A four-state model of the spatial extent of the cyclopentadienyl anion, bounded by hand

The cyclopentadienyl anion, C₅H₅⁻, is the planar ring CH–CH–CH–CH–CH, numbered 1 to 5 in that order. The ring atoms lie on a circle in the yz plane, with z pointing from its centre to C1 and numbers increasing from +z towards +y, and outside bonds are radial. Its bonds, and their symmetric copies, are C1–C2 = 1.42 and C–H = 1.09 Å. Take the Coulomb Hamiltonian Ĥ of 6 π electrons (30 more are frozen) in 5 orbitals: π₁² π₂² π₃² of Hartree–Fock (RHF) in cc-pVDZ, and the 2 virtual π combinations closest to the STO-3G space. A is the spatial extent, Σr² over the 6 active electrons, about the centre of nuclear charge (in a₀²).

Keep only the RHF determinant Φ and the normalized parts π₂ π₃ → π₄ π₅ of ĤΦ, π₃² → π₄² of ĤΦ and π₃² → π₅² of ĤΦ. In that order, rounding defines a finite model. With rows separated by semicolons, the energy above Φ's, in 0.01 Eh, is
H = [0, 7, 7, 7; 7, 86, 4, 4; 7, 4, 84, 6; 7, 4, 6, 84],
and A = 55.933 + 0.1B, with
B = [0, 0, 0, 0; 0, −37, 0, 0; 0, 0, −37, 0; 0, 0, 0, −37].
Enclose ⟨B⟩ in the lowest eigenvector ψ of H, whose eigenvalue is E₀. Bounds are rounded outwards.

The bounds on s² and 2sΔ, and the second proof's energy U, are rounded up before they are used. Widths and the percentage come from the printed numbers.

Without its first row and column, H has Gershgorin discs that start at 86 − 4 − 4 = 78, 84 − 4 − 6 = 74 and 84 − 4 − 6 = 74. By interlacing, its second eigenvalue is at least β = 74. The discs of B give −37 ≤ B ≤ 0. A trial vector with mean energy U and variance σ² is within an angle of ψ whose sine s obeys s² ≤ σ²/(σ² + (β − U)²). If B has mean b and variance Δ² in it, splitting ψ along and across it gives b − 2sΔ − s²(b + 37) ≤ ⟨B⟩ ≤ b + 2sΔ + s²(0 − b).

Φ itself has U = b = 0, σ² = 7² + 7² + 7² = 147 and Δ² = 0. So s² ≤ 147/(147 + 74²) ≈ 0.0262, 2sΔ ≤ 0, and ⟨B⟩ lies in [−0.97, 0.00].

First-order perturbation theory gives (1, −7/86, −7/84, −7/84), and 20 times that rounds to v = (20, −2, −2, −2). Then v·v = 412, Hv = (−42, −48, −48, −48) and Bv = (0, 74, 74, 74), so U = −552/412 ≈ −1.3398, σ² = 8676/412 − U² ≈ 19.263, b = −444/412 ≈ −1.078 and Δ² = 16428/412 − b² ≈ 38.71. So s² ≤ 19.263/(19.263 + 75.34²) ≈ 0.00339, 2sΔ ≤ 0.725, and ⟨B⟩ lies in [−2.0, −0.3].

Correcting each entry but the first by its residual over H_ii − U gives (20, −2 + 50.7/87.3, −2 + 50.7/85.3, −2 + 50.7/85.3), and 5 times that rounds to v = (100, −7, −7, −7). Then v·v = 10147, Hv = (−147, 42, 42, 42) and Bv = (0, 259, 259, 259), so U = −15582/10147 ≈ −1.535626, σ² = 26901/10147 − U² ≈ 0.29298, b = −5439/10147 ≈ −0.536 and Δ² = 201243/10147 − b² ≈ 19.55. So s² ≤ 0.29298/(0.29298 + 75.536²) ≈ 5.14×10⁻⁵, 2sΔ ≤ 0.0634, and ⟨B⟩ lies in [−0.61, −0.47].

A second proof needs no gap. If H + λB − L is positive, its mean in ψ gives λ⟨B⟩ ≥ L − E₀ ≥ L − U, with U = −1.5356 from the last v. Each L is just under the lowest eigenvalue of H + λB, found numerically, at the best of 12 round λ of each sign. For λ = 0.1 and L = −1.5997 that matrix is [1.5997, 7, 7, 7; 7, 83.8997, 4, 4; 7, 4, 81.8997, 6; 7, 4, 6, 81.8997]. Eliminating from the last row up, exactly but shown rounded, leaves [1.00141, 6.65812, 6.48718; 6.65812, 83.70434, 3.70696; 6.48718, 3.70696, 81.46014], then [0.48479, 6.36291; 6.36291, 83.53565], and finally 0.48479 − 6.36291²/83.53565 ≈ 0.0001. All pivots are positive, so ⟨B⟩ ≥ (−1.5997 + 1.5356)/0.1 = −0.641.

For λ = −0.1 and L = −1.4822 that matrix is [1.4822, 7, 7, 7; 7, 91.1822, 4, 4; 7, 4, 89.1822, 6; 7, 4, 6, 89.1822]. Eliminating from the last row up, exactly but shown rounded, leaves [0.93276, 6.68604, 6.52905; 6.68604, 91.00279, 3.73089; 6.52905, 3.73089, 88.77853], then [0.4526, 6.41165; 6.41165, 90.846], and finally 0.4526 − 6.41165²/90.846 ≈ 8×10⁻⁵. All pivots are positive, so ⟨B⟩ ≤ (−1.4822 + 1.5356)/(−0.1) = −0.534.

The second proof's interval is 1.3 times narrower than the first proof's best. Together they put ⟨B⟩ in [−0.61, −0.534], and this model's ⟨A⟩ in [55.872, 55.8796] a₀². Diagonalization (uncertified) gives E₀ = −1.5386, a second eigenvalue of 78.0 against β = 74, and ⟨B⟩ = −0.586, of whose size the width is 13%. With all ¹A₁ states of these orbitals, ⟨A⟩ would be 55.79; the bounds cover neither the truncation nor the rounding.